A correlation in the four-state Potts ferromagnet on the Lieb lattice

The infinite Lieb lattice has sites A, B and C in each cell (x,y). The bonds are A–B, A–B(−1,0), A–C, A–C(0,−1) and their translates, where a bare letter means cell 0. Each site has one of the colours a, b, c, d, and δᵢⱼ is 1 for equal colours and 0 otherwise. The Boltzmann weight has a factor 5^δᵢⱼ for each bond. Bound ⟨δᵢⱼ⟩ on sites A and B(−1,0), averaged over the lattice's symmetries, in any periodic Gibbs state.

Bounds are rounded outwards (lower ones down, upper ones up), and the gaps between them come from the printed numbers.

Averaging over lattice symmetries and permuting the colours keeps a state Gibbs. In a Gibbs state any finite set of free sites has Boltzmann probabilities given its boundary (the Dobrushin–Lanford–Ruelle equations), but the boundary's distribution is unknown. So any quantity's average lies between its least and greatest conditional mean, and terms that average to zero by symmetry may be added to it first. The tables give these conditional means, with one boundary state for each distinct row of means, and in each ⟨X⟩ is the wanted average.

Let site 0 = B be free, with the boundary 1 = A, 2 = A(1,0). Take X = (δ₀₁ + δ₀₂)/2.
boundary | odds a:b:c:d | X
aa | 25:1:1:1 | 25/28
ab | 5:5:1:1 | 5/12
X is least at ab, so ⟨X⟩ ≥ 5/12. X is greatest at aa, so ⟨X⟩ ≤ 25/28.

Let sites 0 = B(−1,0) and 1 = A be free, with the boundary 2 = A(−1,0), 3 = B, 4 = C, 5 = C(0,−1). Take X = δ₀₁ and Y = (δ₀₂ + δ₁₃ + δ₁₄ + δ₁₅)/4. By symmetry ⟨X⟩ = ⟨Y⟩.
boundary | X | Y | X − (1/7)(X − Y) | X + (1/5)(X − Y)
aaaa | 785/884 | 0.964 | 0.899 | 0.873
aaab | 165/196 | 265/392 | 0.818 | 7/8
aabb | 65/116 | 125/232 | 0.557 | 0.565
aabc | 45/68 | 55/136 | 0.625 | 0.713
abbb | 165/388 | 645/776 | 0.483 | 0.344
abbc | 9/20 | 21/40 | 0.461 | 0.435
abcd | 25/52 | 35/104 | 335/728 | 0.510
X − (1/7)(X − Y) is least at abcd, so ⟨X⟩ ≥ 335/728. X + (1/5)(X − Y) is greatest at aaab, so ⟨X⟩ ≤ 7/8.

Let sites 0 = C(0,−1), 1 = B(−1,0) and 2 = A be free, with the boundary 3 = A(0,−1), 4 = A(−1,0), 5 = B, 6 = C. Take X = (δ₀₂ + δ₁₂)/2, Y = (δ₂₅ + δ₂₆)/2, V = (δ₀₅ + δ₁₆)/2 and W = δ₅₆. By symmetry ⟨X⟩ = ⟨Y⟩ and ⟨V⟩ = ⟨W⟩.
boundary | X | Y | V | W | X + (17/35)(X − Y) − (7/20)(V − W) | X + (7/4)(X − Y) − (7/6)(V − W)
aaaa | 1105/1252 | 1225/1252 | 1105/1252 | 1 | 0.877 | 2133/2504
aaab | 35/44 | 145/308 | 137/308 | 0 | 0.797 | 0.845
aabb | 145/292 | 225/292 | 97/292 | 1 | 0.597 | 0.796
aabc | 85/148 | 45/148 | 25/148 | 0 | 0.646 | 0.850
abaa | 365/564 | 175/188 | 353/564 | 1 | 0.640 | 0.587
abab | 145/228 | 35/76 | 145/228 | 0 | 1061/2128 | 0.201
abac | 7/12 | 5/12 | 77/180 | 0 | 0.515 | 0.376
abba | 145/228 | 35/76 | 49/228 | 0 | 0.646 | 0.692
abbc | 7/12 | 5/12 | 37/180 | 0 | 0.592 | 0.635
abcc | 125/276 | 75/92 | 97/276 | 1 | 0.504 | 0.575
abcd | 65/132 | 15/44 | 25/132 | 0 | 0.500 | 0.537
X + (17/35)(X − Y) − (7/20)(V − W) is least at abab, so ⟨X⟩ ≥ 1061/2128. X + (7/4)(X − Y) − (7/6)(V − W) is greatest at aaaa, so ⟨X⟩ ≤ 2133/2504.

Using every such identity gives a linear program for the boundary states' probabilities. Each row below adds one set of free sites, which replaces any that it contains. Gaps are relative to |⟨δᵢⱼ⟩ − 1/4|, the distance from random states, which is 0.396 at the Monte Carlo estimate ⟨δᵢⱼ⟩ ≈ 0.646.
region added | unknowns | ⟨δᵢⱼ⟩ ≥ | ⟨δᵢⱼ⟩ ≤ | gap | time
each single site | 9 | 0.416 | 0.893 | 120% | <0.01 s
B(−1,0), A | 11 | 0.462 | 0.869 | 103% | <0.01 s
B(−1,0), A, B | 9 | 0.504 | 0.860 | 90% | <0.01 s
C(0,−1), B(−1,0), A | 20 | 0.535 | 0.850 | 80% | 0.02 s
C(0,−1), B(−1,0), A, B | 11 | 0.535 | 0.850 | 80% | 0.02 s
C(0,−1), B(−1,0), A, B, C | 7 | 0.535 | 0.850 | 80% | 0.02 s

In row 6, the range is [0.535, 0.850] from one region and its own symmetries alone, the same with identities between single sites and the same with those between pairs. With the weight 5^(δᵢⱼ) changed to w^(δᵢⱼ), row 6 gives [0.392, 0.425] at w = 2, [0.468, 0.611] at w = 3, [0.572, 0.948] at w = 8 and [0.598, 0.987] at w = 15.